The best shape of cluster for the spinless t–V model on the square tube at n = 1/2

Spinless fermions move on an infinite one-dimensional lattice with sites A, B, C and D in each cell. Each cell's bonds, with the far end's cell offset in brackets, are of two types:
  α (legs): A–A(1), B–B(1), C–C(1), D–D(1), with t = 1, V = 1
  β (rungs): A–B, A–D, B–C, C–D, with t = 0.7, V = 0.7
Each site has four bonds.

  H = Σ_bonds [−t T_ij + V q_i q_j],

with T_ij = c†_i c_j + h.c. and q_i = n_i − ½. There are n = 1/2 fermions per site, or 2 per cell, and e is the ground-state energy per site.

Which of these clusters of six sites gives the highest lower bound on e? Sites are named by position, so B1 is site B of cell 1.
  (a) A0 B0 C0 B1 A2 B2
  (b) A0 A1 B1 D1 A2 A3
  (c) A0 B0 C0 A1 C1 A2
  (d) A0 C0 A1 B1 C1 B2
  (e) A0 A1 B1 A2 B2 B3
  (f) A0 A1 B1 A2 B2 A3
  (g) A0 B0 C0 D0 A1 B1
  (h) A0 B0 C0 A1 B1 C1
  (i) A0 B0 A1 B1 A2 B2

Bounds are rounded outwards (lower ones down, upper ones up), and a tiny safety margin can shift even round values. Gaps come from the printed numbers.

Averaging a ground state over the lattice's symmetries keeps its energy and gives equivalent terms equal means. All sites are equivalent. So if a cluster operator h has the same total coefficient, for each type of term, as one cell of H, then 4e = ⟨h⟩, which is at least the lowest level λ of h over all sectors of particle number. Particle–hole symmetry makes a chemical potential unnecessary. A cluster's means refer to the lowest state of h, or to a mixture if there are several. A cell has four α bonds and four β bonds, so with the sites numbered as listed, equal weights are:
cluster | bonds | shape | weight of a bond (α, β) | of a site
(a) | α 24 46, β 12 23 56 | tree | 2, 4/3 | 2/3
(b) | α 12 25 56, β 23 24 | tree | 4/3, 2 | 2/3
(c) | α 14 35 46, β 12 23 | path | 4/3, 2 | 2/3
(d) | α 13 25 46, β 34 45 | tree | 4/3, 2 | 2/3
(e) | α 12 24 35 56, β 23 45 | 4-ring, two dangling sites | 1, 2 | 2/3
(f) | α 12 24 35 46, β 23 45 | 4-ring, two dangling sites | 1, 2 | 2/3
(g) | α 15 26, β 12 14 23 34 56 | two 4-rings | 2, 4/5 | 2/3
(h) | α 14 25 36, β 12 23 45 56 | two 4-rings | 4/3, 1 | 2/3
(i) | α 13 24 35 46, β 12 34 56 | two 4-rings | 1, 4/3 | 2/3

Upper bounds come from trial states. Uncorrelated sites, filled at random, have energy 0. A Hartree–Fock state in a doubled cell (densities that differ by up to 0.56 on equivalent sites) gives e ≤ −0.8380. Matrix-product states of bond dimension 16, 40 and 100 give e ≤ −0.8316, −0.8409 and −0.8438. A gap is the distance from a lower bound to −0.8438, relative to the energy 0.8438 gained over the uncorrelated sites.

N lists the particle numbers in one optimal mixture, with uncertified probabilities.
cluster | equal weights | optimized weights | gap | N | seconds
(a) | −1.2352 | −1.2176 | 44% | 2 (0.50), 4 (0.50) | <0.1
(b) | −1.1763 | −1.0213 | 21% | 1 (0.07), 2 (0.43), 4 (0.43), 5 (0.07) | <0.1
(c) | −1.4236 | −1.3458 | 59% | 2 (0.02), 3 (0.96), 4 (0.02) | <0.1
(d) | −1.3998 | −1.3503 | 60% | 1 (0.015), 3 (0.970), 5 (0.015) | <0.1
(e) | −1.0954 | −1.0294 | 22% | 2 (0.436), 3 (0.128), 4 (0.436) | <0.1
(f) | −1.1820 | −1.0689 | 27% | 3 | <0.1
(g) | −1.4564 | −1.2591 | 49% | 2 (0.223), 3 (0.554), 4 (0.223) | <0.1
(h) | −1.2620 | −1.2592 | 49% | 3 (0.999), others (0.001) | <0.1
(i) | −1.1263 | −1.0614 | 26% | 3 | <0.1

Cluster (b) is best after optimization, while with equal weights (e) is best. More bonds do not settle it: (g) has 7, against 5 in (b). Reweighting helps (g) most, by 0.1973.

The weights of (d) round to
  h = −0.25(T_13 + T_25)/2 − 3.75 T_46 − 2.8(T_34 + T_45)/2 − 0.43(q_1 q_3 + q_2 q_5)/2 + 4.43 q_4 q_6 + 2.8(q_3 q_4 + q_4 q_5)/2.
With 0, 1, 2, … fermions the lowest levels are about 1.70, −5.398, −5.387, −5.401, −5.387, −5.398, 1.70. The proved minimum gives e ≥ −5.4013/4 ≥ −1.3504. A separate certificate, not shown, has less rounded coefficients, and its own minimum over all particle numbers gives −1.3503.

The weights of (e) round to
  h = −1.43(T_12 + T_56)/2 − 2.57(T_24 + T_35)/2 − 2.8(T_23 + T_45)/2 − 0.25(q_1 q_2 + q_5 q_6)/2 + 4.25(q_2 q_4 + q_3 q_5)/2 + 2.8(q_2 q_3 + q_4 q_5)/2.
The levels are about 1.70, −2.77, −4.117, −4.118, −4.117, −2.77, 1.70. The proved minimum gives e ≥ −4.1178/4 ≥ −1.0295. A separate certificate with less rounded coefficients gives −1.0294.

For (b), h is the sum over rows of the coefficient times the average of the operators.
operators | equal share | mean at equal shares (uncertified) | optimized coefficient, rounded
T_ij on α bonds, total −4:
  T_12 | 1/3 | 0.51 | −2.13
  T_25 | 1/3 | 0.28 | −1.68
  T_56 | 1/3 | 0.95 | −0.19
q_i q_j on α bonds, total 4:
  q_1 q_2 | 1/3 | −0.12 | 0.9
  q_2 q_5 | 1/3 | −0.04 | 3.3
  q_5 q_6 | 1/3 | −0.23 | −0.2
The terms that leave no choice add −2.8(T_23 + T_24)/2 + 2.8(q_2 q_3 + q_2 q_4)/2.
The levels are about 1.70, −4.088, −4.084, −3.99, −4.084, −4.088, 1.70. The proved minimum gives e ≥ −4.0876/4 = −1.0219. A separate certificate with less rounded coefficients gives −1.0213. Equal weights let ⟨T_56⟩ exceed ⟨T_25⟩ by 0.67, and the optimum brings both to about 0.55.

The gap 0.1775 of (b) splits among the terms of H by the difference of their uncertified means:
term | coefficient per site | mean in the bound | in the best trial state | part of the gap
T_ij on α bonds | −1 | 0.551 | 0.490 | 0.061
T_ij on β bonds | −0.7 | 0.381 | 0.221 | 0.112
q_i q_j on α bonds | 1 | −0.132 | −0.136 | −0.004
q_i q_j on β bonds | 0.7 | −0.103 | −0.090 | 0.009

Two shapes can share H, each adding its own λ. Pairing (b) with (a), (c), (d), (e), (f), (g), (h) or (i) gains nothing at this precision.

Result: −1.0213 ≤ e ≤ −0.8438, a gap of 21%. The lower bound comes from the separate certificate for cluster (b).

With V set to zero, the optimized bounds become (a) −1.0339, (b) −0.8632, (c) −1.1363, (d) −1.1158, (e) −0.8632, (f) −0.9001, (g) −1.0001, (h) −1.0001 and (i) −0.9001, so now (b) and (e) tie for best.